An exciton in a square quantum well in a magnetic field

An electron and a hole with m_h/m_e = 1 lie between hard walls at z = 0 and 1.5. With p their relative momentum in the plane and r their distance, H = ½(p + A)² − 0.25∂²/∂z_e² − 0.25∂²/∂z_h² − 1/r, and A = 0.25(−y, x), in effective atomic units. In the continuum, enclose E, the lowest level with L_z = 0 that is even about the midplane, measured from (2/9)π² + 0.25.

Bounds are rounded outwards (lower ones down, upper ones up), with the costs Δ rounded down, and θ and the lowest K up. Percentages come from the printed bounds, and the one after “at most” is rounded up.

With ρ the distance in the plane, 1/r ≤ 1/ρ, and dropping the diamagnetic term gives the two-dimensional level n = 1/2, E ≥ −2 − 0.25, the last term being B(L_z − 1)/2.

Subband n is sin(nπz/1.5). The next six pairs of electron and hole subbands of even parity, (2, 2), (1, 3), (3, 1), (3, 3), (2, 4) and (4, 2), cost 3, 4, 4, 8, 9 and 9 times (2/9)π² more than the lowest, or at least Δ = 6.57, 8.77, 8.77, 17.5, 19.7 and 19.7. Hydrogen's ground state and the diamagnetic inequality give ⟨1/r⟩ ≤ √(2⟨K⟩) for the whole kinetic energy K. The ratio of that bound to K's excess over the threshold falls as K grows. So in the higher subbands it is greatest at their lowest K, about 9.03, where it's √18.06/6.57 ≤ θ = 0.65. So 0.35Δ is left after the attraction. Let V(ρ) be the elements of 1/r from the lowest subband, with V₁ the diagonal one. Keeping that subband alone, the planar well of depth V₁ bounds E from above. Completing a square with each higher subband's remaining cost gives the deeper well W = V₁ + ΣV²/(0.35Δ), which bounds it from below. The table shows three of the V. Its W sums five, unrounded, and charges the rest of the variance to the sixth Δ.
ρ | 1/ρ | V₁ | V to (2, 2) | V to (1, 3) | V to (3, 1) | variance of 1/r | W | 0.66/ρ + 0.41 + 0.03125ρ²
0.06 | 16.7 | 5.35 | 2.1 | −1.1 | −1.1 | 18 | 9.79 | 11.4
0.09 | 11.1 | 4.56 | 1.6 | −0.86 | −0.86 | 8.7 | 6.90 | 7.74
0.1 | 10.0 | 4.36 | 1.5 | −0.80 | −0.80 | 7.1 | 6.31 | 7.01
0.2 | 5.00 | 3.09 | 0.81 | −0.44 | −0.44 | 1.5 | 3.57 | 3.71
0.3 | 3.33 | 2.42 | 0.49 | −0.27 | −0.27 | 0.47 | 2.58 | 2.61
0.4 | 2.50 | 1.99 | 0.32 | −0.18 | −0.18 | 0.19 | 2.05 | 2.07
0.7 | 1.43 | 1.28 | 0.11 | −0.064 | −0.064 | 0.022 | 1.29 | 1.37
1 | 1.00 | 0.942 | 0.050 | −0.029 | −0.029 | 0.0042 | 0.943 | 1.10
2 | 0.500 | 0.491 | 0.0081 | −0.0047 | −0.0047 | 1.1e-4 | 0.491 | 0.865
The last column is proved to exceed W, so E ≥ −0.25 − 0.41 − 0.66²/(2·0.5²) ≥ −1.54. The mean squared separation along z is 2.25·(1/6 − 1/π²) ≈ 0.147, so far out V₁ ≈ 1/ρ − 0.0735/ρ³.

Fine staircases put V₁'s level between −1.121 and −1.114, so E ≤ −1.114. All the V² add up to the variance of 1/r in the lowest subband, so W's sum can stop after a few terms, with the remainder charged to the next Δ:
terms | next Δ | lower | gap/binding | seconds
0 | 6.57 | −1.643 | 47% | 0.6
1 | 8.77 | −1.499 | 35% | 0.6
2 | 8.77 | −1.499 | 35% | 0.6
3 | 17.5 | −1.361 | 22% | 0.6
5 | 19.7 | −1.350 | 21% | 0.6
So one subband misses at most 22% of the binding energy, which is taken at the upper bound. The staircases' own error is 3.0% of the last gap.

The one-subband state has ⟨ρ⟩ ≈ 0.857 and ⟨V₁⟩ ≈ 1.46, and ⟨V²⟩/Δ is 0.18/6.57 ≈ 0.027 for (2, 2), 0.052/8.77 ≈ 0.0059 for (1, 3), 0.052/8.77 ≈ 0.0059 for (3, 1), 0.081/17.5 ≈ 0.0046 for (3, 3) and 0.020/19.7 ≈ 0.0010 for (2, 4) (uncertified).

Scaling the width, with each E measured from its own subband:
width | θ | lower | upper | gap/binding
0.45 | 0.2 | −1.6000 | −1.5805 | 1.2%
0.9 | 0.39 | −1.3782 | −1.3165 | 4.7%
1.2 | 0.52 | −1.320 | −1.202 | 9.8%
1.5 | 0.65 | −1.350 | −1.114 | 21%
1.8 | over 0.75 | not tried | – | –